Three qubits on a triangle with XX coupling, and one mode with transverse coupling

With Pauli matrices X, Y, Z and an untruncated oscillator a, in units of a's quantum,
H = 0.25(Z₁ + Z₂ + Z₃) + X₁X₂ + X₁X₃ + X₂X₃ + a†a + 0.5(X₁ + X₂ + X₃)(a + a†).
Bound the ground energy E from below, by sums of squares and by constraints on the ground state's moments.

Bounds are rounded outwards (lower ones down, upper ones up). Gaps and percentages come from the printed numbers, unless stated otherwise.

H is real and commutes with Z₁Z₂Z₃(−1)^(a†a) and permutations of the qubits. A Ritz state with up to 10 quanta gives E ≤ −1.6863182, which is S ≈ 0.145 below the uncoupled level at −1.541. Dropping the square A†A with A = 0.5(X₁ + X₂ + X₃) + a leaves −0.75 + 0.25(Z₁ + Z₂ + Z₃) + 0.5(X₁X₂ + X₁X₃ + X₂X₃), so E ≥ −1.8229, a gap of 0.94 S.

Any other squares A†A may be dropped too, if what remains acts on the qubits alone. Letting A combine a, a† and qubit operators of the same symmetry gives −1.6949, closing 94% of that gap. Further terms in A, the best pair first, with the runners-up in brackets:
Z₁Z₂Z₃a and Z₁Z₂Z₃a†: −1.68699, 99.5% closed (in their place, the pair with (Y₁Y₂a + Y₁Y₃a + Y₂Y₃a) would reach about −1.68875 and that with (Z₁Z₂a + Z₁Z₃a + Z₂Z₃a) −1.69169).

Allowing every A that is linear in the oscillator is the same as minimizing ⟨H⟩ over moments of degree 2 with all ⟨A†A⟩ ≥ 0, and gives −1.686379. An eigenstate also has ⟨[H, O]⟩ = 0, which that optimum violates. Of the most violated cases, these four gain most, with shares from unrounded bounds:
[H, X₁X₂a²] = −X₁a − X₂a − X₁X₂X₃a − 2X₁X₂a² + 0.5i(X₁Y₂a² + Y₁X₂a²) has the mean −9.5e-4. Imposed alone, it closes 2.0% of what is left.
[H, X₁Z₂Z₃a] = −0.5Z₂Z₃ − 0.5i(X₁Y₂Z₃ + X₁Z₂Y₃) − 2i(Y₂Z₃a + Z₂Y₃a) − X₁Z₂Z₃a + 0.5iY₁Z₂Z₃a − i(X₁Y₂Z₃a² + X₁Y₂Z₃a†a + X₁Z₂Y₃a² + X₁Z₂Y₃a†a) has the mean 0.0013. Imposed alone, it closes 1.1% of what is left.
[H, iY₁a] = −0.5Z₁ − 0.5i(Y₁X₂ + Y₁X₃) + 0.5X₁a − iY₁a − 2(Z₁X₂a + Z₁X₃a) − Z₁a² − Z₁a†a has the mean 0.0013. Imposed alone, it closes under 1% of what is left.
[H, X₁Z₂a] = −0.5Z₂ − 0.5iX₁Y₂ − 0.5X₁Z₂X₃ − 2iY₂a − X₁Z₂a + 0.5iY₁Z₂a − 2iX₁Y₂X₃a − i(X₁Y₂a² + X₁Y₂a†a) has the mean 7.9e-4. Imposed alone, it closes under 1% of what is left.
A ground state has ⟨O†[H, O]⟩ ≥ 0 as well, since O cannot lower its energy. One case limits the fourth moment:
O = a²: ⟨X₁a†²a + X₂a†²a + X₃a†²a + 2a†²a²⟩ ≤ 0.

In the table O runs over the products whose commutator fits the degree, and ⟨Oᵢ†[H, Oⱼ]⟩ is a positive matrix. A row keeps the bound from a subset of its constraints if that came out higher.
constraints | moments | lower bound | gap/S | time
degree 2: squares | 35 | −1.686379 | 4.2e-4 | 20 ms
and [H, O] | 35 | −1.686344 | 1.8e-4 | 20 ms
and O†[H, O] | 35 | −1.686344* | 1.8e-4 | 0.1 s
degree 4: squares alone | 83 | −1.686379 | 4.2e-4 | 70 ms
and O†[H, O] for O = a² | 83 | −1.6863229 | 3.2e-5 | 60 ms
and [H, O] | 83 | −1.6863203 | 1.4e-5 | 80 ms
and O†[H, O] | 83 | −1.6863203* | 1.4e-5 | 1 s
*Proved, but the solver was too inaccurate to tell whether these constraints give more.
Squares of degree 4 alone gain nothing, as their quartic terms cannot cancel. The solver's residuals are bounded with the ground state's ‖aᵏψ‖ ≤ 1.5ᵏ, which follows from taking those powers for O. Maximizing ⟨H⟩ under the last row's constraints gives E ≤ −1.68621 with no trial state.

With ⟨H⟩ held below the Ritz bound, the sixth row encloses these moments of the equal mixture of ground states:
moment | first row's optimum (uncertified) | proved
⟨Z₁⟩ | −0.703 | [−0.7034, −0.7033]
⟨X₁X₂⟩ | −0.312 | [−0.3118, −0.3116]
⟨X₁a⟩ | −0.107 | [−0.1069, −0.1068]
⟨a²⟩ | 0.161 | [0.1602, 0.1603]
⟨a†a⟩ | 0.097 | [0.0968, 0.0969]